A donor near a hard surface in a strong magnetic field

A unit charge sits at the origin, and the electron is kept to −0.25 < z by a hard wall, with no image forces. In effective atomic units the nonrelativistic electron has H = ½(p + A)² − 10 − 1/r, with A = 10(−y, x, 0), so B = 20, and the lowest Landau level is at 0. In the 3D continuum, enclose E, the lowest level with L_z = −1.

Bounds, including those on constants and percentages, are rounded outwards (lower ones down, upper ones up), as are the least and greatest depths. Gaps and percentages come from the printed numbers.

The Landau level n costs 20n. Let Vₙ(z) be the attraction's element between levels 0 and n. A unit charge at the origin has V₀ = √10·[(1 − 2ζ²)g + 2ζ]/2, with ζ = √10·|z| and g = √π exp(ζ²) erfc ζ. That peaks at ½√(10π) ≤ 2.81, where (Vₙ/V₀)² = 1/8, 3/64 and 25/1024 for n = 1, 2, 3, and falls as 1/|z| − 0.1/|z|³. On n ≥ 1, a computed matrix norm gives 1/r ≤ 0.73n√B, so the attraction uses at most 0.73/√20 ≤ 0.17 of those levels' cost. Completing the square on them puts E between the lowest levels of the 1D wells V₀ and
  W = V₀ + Y/0.83,  Y = Σ Vₙχₙ over all n ≥ 1.
Freezing z gives χₙ = Vₙ/(20n), and Schur's test allows the smoothed χₙ = (20n + ½p_z²)⁻¹Vₙ, taken on the whole line. The table's Y is summed from unrounded Vₙ.
z | axial attraction | V₀ | V₁ | V₂ | frozen Y | smoothed Y
0 | ∞ | 2.80 | 0.991 | 0.61 | 0.066 | 0.048
0.1 | 10.0 | 2.62 | 0.826 | 0.46 | 0.042 | 0.035
0.2 | 5.00 | 2.31 | 0.593 | 0.28 | 0.020 | 0.020
0.4 | 2.50 | 1.75 | 0.288 | 0.093 | 0.0044 | 0.0052
0.8 | 1.25 | 1.10 | 0.0820 | 0.014 | 3.4e-4 | 4.4e-4
2 | 0.500 | 0.488 | 0.00795 | 3.2e-4 | 3.2e-6 | 3.4e-6
8 | 0.125 | 0.125 | 1.37e-4 | 3.9e-7 | 9.4e-10 | 9.4e-10

The nodes of u″ = −q²u, q² = 2(depth + ε), count the levels below ε. Take ε = −0.638 with the frozen W's greatest depth in each step, and ε = −0.451 with V₀'s least. Start from u(−0.25) = 0, and carry q and u′/u unrounded.
z | greatest | q | final u′/u | least | q | final u′/u
−0.25 to 0.09 | 2.89 | 2.12 | 2.41 | 2.15 | 1.84 | 2.55
0.09 to 0.21 | 2.71 | 2.04 | 1.47 | 2.27 | 1.91 | 1.60
0.21 to 0.31 | 2.31 | 1.83 | 0.986 | 1.97 | 1.74 | 1.12
0.31 to 0.41 | 2 | 1.65 | 0.646 | 1.72 | 1.59 | 0.772
0.41 to 0.51 | 1.74 | 1.48 | 0.398 | 1.51 | 1.46 | 0.519
0.51 to 0.63 | 1.53 | 1.34 | 0.174 | 1.31 | 1.31 | 0.293
0.63 to 0.74 | 1.33 | 1.18 | 0.0206 | 1.16 | 1.19 | 0.131
0.74 to 0.87 | 1.18 | 1.04 | −0.121 | 1.02 | 1.07 | −0.0172
0.87 to 1 | 1.04 | 0.897 | −0.229 | 0.916 | 0.964 | −0.139
1 to 1.2 | 0.92 | 0.751 | −0.360 | 0.781 | 0.812 | −0.280
1.2 to 1.4 | 0.784 | 0.540 | −0.451 | 0.68 | 0.677 | −0.394
1.4 to 1.7 | 0.683 | 0.300 | −0.553 | 0.568 | 0.484 | −0.528
1.7 to 2.1 | 0.57 | 0.369i | −0.639 | 0.465 | 0.167 | −0.684
2.1 to 2.7 | 0.467 | 0.585i | −0.700 | 0.364 | 0.417i | −0.973
Beyond 2.7 the depths 0.366 and 0 add a node if u′/u < −0.738 and −0.950. With 0 and 1 nodes, −0.638 ≤ E ≤ −0.451.

With fine steps, and χ₁ to χ_N smoothed and used in the trial f(z)(|0⟩ + Σχₙ|n⟩):
N | lower | upper | gap/binding | seconds
0 | −0.5539 | −0.5500 | 0.71% | 0.2
1 | −0.5536 | −0.5519 | 0.31% | 0.2
3 | −0.5536 | −0.5523 | 0.24% | 0.2
10 | −0.5536 | −0.5523 | 0.24% | 0.2
40 | −0.5536 | −0.5523 | 0.24% | 0.2
Relative gaps use the electron's binding energy at the best upper bound, 0.5523. The adiabatic approximation, which keeps V₀ alone, has its level between −0.5502 and −0.5500. So the fine steps account for a gap of at most 0.037%, and that approximation misses between 0.38% and 0.66% of the binding.

The adiabatic state has ⟨V₀⟩ ≈ 1.00, ⟨z⟩ ≈ 1.3 and √⟨z²⟩ ≈ 1.51 (uncertified), and rms distance from the axis √(4/20) ≈ 0.447.

Varying the wall's z:
wall's z | lower | upper
1 | −0.177300 | −0.177277
0 | −0.37633 | −0.37601
−0.2 | −0.50849 | −0.50755
−0.5 | −0.8301 | −0.8274
−1 | −1.2617 | −1.2576
−2 | −1.4539 | −1.4499